The dipole moment μ_z of NH₂CHCHCHCHCHCHBH₂ from density matrices under an energy cap

C₆H₁₀BN is the planar all-trans zigzag NH₂–CH–CH–CH–CH–CH–CH–BH₂, numbered 1 to 8 in that order. Its chain bonds lie in the yz plane at ±30° to +y, with the even atoms towards +z, and all its angles are 120°. It has N1–C2 = 1.36, C2–C3 = 1.37, C3–C4 = 1.44, C4–C5 = 1.37, C5–C6 = 1.44, C6–C7 = 1.38, C7–B8 = 1.53, N–H = 1.01, C–H = 1.09 and B–H = 1.19 Å. Ĥ is the Coulomb Hamiltonian of 8 π electrons (50 more are frozen) in 8 orbitals: π₁² π₂² π₃² π₄² of Hartree–Fock (RHF) in cc-pVDZ, and the 4 virtual π combinations closest to the STO-3G space. Its rounded integrals define a finite-basis problem, not the continuum one. Energies are in mEh, with totals counted from E(RHF) = −312.120 Eh. The Fock levels are π₁ −525 (54% on N1), π₂ −445 (30% on C5), π₃ −359 (25% on C7), π₄ −254 (23% on C5), π₅ 146 (25% on B8), π₆ 263 (31% on B8), π₇ 365 and π₈ 432 (23% on C6). Percentages are uncertified weights of orbitals on atoms and, below, of vectors in excitations i → a of the RHF determinant (only the largest are listed).

ψ is the lowest of 1764 ¹A′ states (in Cs), and A is the dipole moment μ_z, Σqz over all charges q, about the centre of nuclear charge (in D). Operators are projected on these states. Enclose ⟨A⟩ in ψ by semidefinite programs over the 1108 elements of the one- and two-electron density matrices, given the electron number N, the spin S and an upper bound U on the energy. Bounds are rounded outwards. Widths are taken from the printed bounds; other table entries, intermediate steps and diagnostics use unrounded values.

The one-electron matrix of A has the rounded eigenvalues −2.2, −1.87, −1.68, −1.5, 1.45, 1.62, 1.74, 1.88, and the frozen electrons add −3.81. Filling the unrounded ones from either end with 4 pairs gives A₋ = −18.4 ≤ A ≤ A₊ = 9.6. Shell by shell, RHF gives −3.8115 (frozen electrons) + 2×0.7786 (π₁) + 2×0.1634 (π₂) + 2×0.3601 (π₃) + 2×0.6430 (π₄) ≈ 0.079. Every state has ⟨O†O⟩ ≥ 0 for O ~ aa (D), a†a† (Q) and a†a (G), and ⟨O†O + OO†⟩ ≥ 0 for aaa (T1). For O ~ a†a that keep its spin and spatial symmetry, the eigenstate ψ also obeys 28 Brillouin equations ⟨[Ĥ, O]⟩ = 0 (B) and, being the lowest, stability, ⟨[O†, [Ĥ, O]]⟩ ≥ 0 (St). So ⟨A⟩ lies between the extremes of A over all density matrices that pass these tests and have ⟨Ĥ⟩ ≤ U; no gap is needed. With U = −66.86, from full CI, verified dual solutions give these intervals, whose widths are in units of 0.345, the distance from RHF's 0.079 to the uncertified true −0.266:
conditions | largest block | seconds | energy ≥ | ⟨A⟩ | width
D and occupations ≤ 2 | 36 | 3.3 | −2722 | [−18.4, 9.6] | 81
DQ | 36 | 4.6 | −860 | [−8.0, 2.8] | 31
DQG | 64 | 11 | −73.9 | [−1.2, 0.6] | 5.2
DQG + B | 64 | 11 | −73.9 | [−0.57, −0.13] | 1.3
DQG + T1 | 168 | 38 | −68.5 | [−0.69, 0.13] | 2.4
DQG + T1 + B | 168 | 38 | −68.5 | [−0.38, −0.20] | 0.52

B removes 76% of the DQG width. It cannot raise the energy bound, since the relaxed set is closed under orbital rotations. T1 takes the distance from that bound to U from 7.04 to 1.64, for which a square-root law predicts a width of 1.8×√(1.64/7.04) ≈ 0.87; it is 0.82. Keeping occupations between 0 and 2, DQG + B gives [−1.05, −0.07] without D, [−0.90, −0.09] without Q and [−7.0, 0.9] without G.

On states of this N and S, with the squares O†O sorted by O's spin, the DQG certificates read, with rounded multipliers, A + 1.2 ⪰ 0.0611(U − Ĥ) + squares, whose mean in ψ includes 32% from singlet D, 23% from singlet Q and 23% from singlet G; and 0.6 − A ⪰ 0.0603(U − Ĥ) + squares, whose mean in ψ includes 28% from singlet D, 23% from singlet G and 23% from triplet G. DQG's extreme one-electron density matrices (uncertified) differ most in:
element | of A | at the minimum | in ψ | at the maximum
π₄–π₆ | 0.98 | −0.102 | −0.016 | 0.038
π₃–π₇ | 1.26 | −0.074 | −0.010 | 0.050
π₂–π₈ | 1.52 | −0.067 | −0.005 | 0.050
π₃–π₅ | 0.56 | −0.075 | −0.013 | 0.010
The minimum has |⟨[Ĥ, O]⟩| = 95 for the rotation of π₂ into π₈, and a violated doublet T1 condition, led by a(π₃) a(π₄) a(π₈). The maximum has |⟨[Ĥ, O]⟩| = 96 for the rotation of π₂ into π₈, and a violated doublet T1 condition, led by a(π₂) a(π₆) a(π₅).

Looser caps give these intervals, beside the extremes over genuine states under the same cap:
cap U | all ¹A′ states (uncertified) | DQG | DQG + B | DQG + B + St
none | – | [−18.4, 9.6] | [−12.7, 3.3] | [−8.6, 1.5]
0 (RHF) | [−2.9, 2.3] | [−3.2, 2.5] | [−1.6, 0.3] | [−1.6, 0.3]
−62.8 (CISD) | [−0.9, 0.4] | [−1.4, 0.8] | [−0.65, −0.09] | [−0.65, −0.09]
−66.86 (full CI) | [−0.295, −0.238] | [−1.2, 0.6] | [−0.57, −0.13] | [−0.57, −0.13]

Under the RHF and CISD caps, DQG + B gives a narrower interval than perfect knowledge of which density matrices belong to states would. With no cap, B and St leave 36% of DQG's interval, and B alone 57%. The RHF value, 0.079, is first excluded by DQG + B, and DQG + T1 + B proves that correlation in this space lowers ⟨A⟩ by 0.27 to 0.46 D. ⟨A⟩ is negative, as DQG + B is the first to prove; RHF has it wrong.